Temple and Schur bounds for Fe₃ as a sulfide-bridged triangle

Site 1 is Fe³⁺ (s = 5/2); sites 2, 3 are Fe²⁺ (s = 2). H = Σ J Sᵢ·Sⱼ over 3 bonds (model values, cm⁻¹):
J = 280 on 1–2
J = 250 on 1–3
J = 200 on 2–3
Bound E(S), the lowest energy of total spin S, and find the ground state's spin.

Bounds are rounded outwards (lower ones down, upper ones up), and the squared elements w and the terms of Schur's sum are rounded up. Errors and differences come from the printed numbers.

With S(…) summing spins, H is H₀ = 200 S₂·S₃ + 250 S₁·S(2,3) plus V = 30 S₁·S₂. If S(2,3) has spin a, H₀ has Kambe's levels ε = −25 a(a+1) + 125 S(S+1) − 2293.75. Also 30 S₁·S₂ ≥ −30×2×(5/2 + 1) = −210.

By Weyl, a sector's nth level is at least its nth ε − 210; ρ is this bound for n = 2. Its first Kambe state has ⟨H⟩ = η ≥ E, where each bond of V adds J × projection factors × the dot product of the groups it joins. V's squared elements w to other states follow from 6j symbols, and only nonzero ones are listed. Temple gives E ≥ η − Σw/(ρ − η) if η < ρ. The Schur complement gives E ≥ L if L < ρ and Σ w/(ε − 210 − L) ≤ η − L.

S = 3/2, 4 multiplets: a = 4 at ε = −2325, 3 at −2125, 2 at −1975, 1 at −1875.
  η = −2325 + 30×(1/2)×(−25/2) = −2512.5, and ρ = −2335.
  To a = 3 at −2125: w = 30²×135/112 < 1085
  Temple: E ≥ −2512.5 − 1085/177.5 ≥ −2518.62.
  Schur: L = −2518.42 works, as 1085/183.42 ≤ 5.916 ≤ 5.92.

S = 1/2, 2 multiplets: a = 3 at ε = −2500, 2 at −2350.
  η = −2500 + 30×(1/2)×(−10) = −2650, and ρ = −2560.
  To a = 2 at −2350: w = 30²×1 = 900
  Temple: E ≥ −2650 − 900/90 ≥ −2660.00.
  Schur: L = −2659.09 works, as 900/99.09 ≤ 9.083 ≤ 9.09.

Diagonalization certifies −2516.7224 ≤ E(3/2) ≤ −2516.7223. Errors from that upper end, relative to η − E ≈ −2512.5 + 2516.7223 = 4.2223, with Schur and Ritz keeping the lowest Kambe states exactly:
  Weyl: ≥ −2535 (433%)
  Temple: ≥ −2518.62 (45%)
  1 state: ≥ −2518.42 (40%), ≤ −2512.5 (100%)
  2 states: ≥ −2516.766 (1.0%), ≤ −2516.60 (2.9%)
  3 states: ≥ −2516.7233 (0.024%), ≤ −2516.7202 (0.050%)
Second-order perturbation theory, −2512.5 − 1085/200 ≈ −2517.93, is too low by 29% of η − E.

For other spins Weyl gives E(5/2) ≥ −1910 from a = 4, E(7/2) ≥ −1035 from a = 4, E(9/2) ≥ 90 from a = 4, and no less for the rest. So S = 1/2 is lowest, by between −2516.7224 + 2650 = 133.2776 and −2516.7223 + 2659.09 = 142.3677 cm⁻¹.